A particle in a heptomino

· · A ·
B C D E
F G · ·

A to G are unit squares. Bound the lowest eigenvalue λ of the continuum −∇² in the lettered region, with ψ = 0 on its walls. Is the five-point finite-difference eigenvalue a bound here?

Bounds are rounded outwards (lower ones down, upper ones up). Gaps and percentages come from the printed bounds.

Enlarging the region lowers λ, so the enclosing 4×3 box gives λ ≥ π²(1/16 + 1/9) ≥ 1.713. Rounding it into a disc of the same area 7 also lowers it (Faber–Krahn), so λ ≥ 2.4048²π/7 ≥ 2.595. Along a wall-to-wall chord of length ℓ, the kinetic energy is at least π²/ℓ² per unit probability. Summed over the axis-parallel chords through a point, 1/ℓ² is 1/16 + 1/4 = 5/16 in B, C and D; 1/4 + 1/4 = 1/2 in F and G; 1/16 + 1 = 17/16 in E; 1/4 + 1 = 5/4 in A. So λ ≥ 5π²/16 ≥ 3.084.

The inscribed 2×2 rectangle BCFG gives λ ≤ π²/2 ≤ 4.935. A better trial state mixes the normalized ground states of two rectangles, each extended by zero: u₁ on BCFG (2×2, level 4.935) and u₂ on BCDE (4×1, level 10.49). Where they overlap, (∫uᵢuⱼ, ∫∇uᵢ·∇uⱼ) is (0.360, 1.12) for u₁u₂. These are rounded to the safe side, and ψ = 10u₁ + u₂ has ∫ψ² ≥ 108.2 and ∫|∇ψ|² ≤ 526.39, so λ ≤ 4.865.

Hersch's method gives each shared edge its own number p, and adds p∫ψ² over that edge to the energy on one side and −p∫ψ² on the other, which changes nothing in total. Each square then separates into intervals with these Robin coefficients at their ends (∞ at walls), and λ is at least the lowest square's level. The table gives each interval's two coefficients and its ground state, with rounded constants and coordinates measured within the square, and adds up the exact levels, each rounded down.

square | x ends: ground state | y ends: ground state | level ≥
A | (∞, ∞): sin(πx) | (−2.38, ∞): sinh(2.34(1−y)) | 9.86 − 5.46 = 4.40
B | (∞, −0.22): sin(1.42x) | (−0.03, ∞): sin(1.55(1−y)) | 2.00 + 2.40 = 4.40
C | (0.22, 1.17): cos(1.05x − 0.21) | (0.47, ∞): sin(1.82(1−y)) | 1.09 + 3.32 = 4.41
D | (−1.17, 2.38): sinh(1.07(1−x) + 0.48) | (∞, 2.38): sin(2.36y) | −1.15 + 5.57 = 4.42
E | (−2.38, ∞): sinh(2.34(1−x)) | (∞, ∞): sin(πy) | −5.46 + 9.86 = 4.40
F | (∞, −0.27): sin(1.38x) | (∞, 0.03): sin(1.59y) | 1.89 + 2.52 = 4.41
G | (0.27, ∞): sin(1.73(1−x)) | (∞, −0.47): sin(1.20y) | 2.97 + 1.43 = 4.40

Hence λ ≥ 4.40, set by A, B, E and G. Subdividing tightens this. Each row below uses the optimal p on its grid for the lower bound, and Rayleigh–Ritz with piecewise biquadratic functions for the upper one. Graded parts grow as 1:3:5:… from both ends.

parts per side | numbers p | functions | lower | upper | gap/upper | time
1 | 7 | 15 | 4.41 | 4.74 | 7.0% | 8 ms
2 equal | 42 | 85 | 4.55 | 4.69 | 3.0% | 20 ms
4 equal | 196 | 393 | 4.617 | 4.677 | 1.3% | 40 ms
8 equal | 840 | 1681 | 4.647 | 4.673 | 0.56% | 0.1 s
8 graded | 840 | 1681 | 4.657 | 4.671 | 0.30% | 0.1 s
16 graded | 3472 | 6945 | 4.6666 | 4.6702 | 0.077% | 0.6 s

The certificate's 4.40 closes 83% of the gap between the chords' 3.084 and the upper bound 4.6702.

On a box, the five-point Laplacian always underestimates λ. On this region it gives, in floating point:

spacing | inner points | eigenvalue | verdict
1/2 | 15 | 4.5614 | too low
1/3 | 43 | 4.6488 | too low
1/4 | 85 | 4.6714 | too high
1/6 | 211 | 4.6809 | too high
1/8 | 393 | 4.6812 | too high
1/12 | 925 | 4.6789 | too high
1/16 | 1681 | 4.6770 | too high
1/24 | 3865 | 4.6747 | too high

It errs on both sides, so it is no bound of either kind.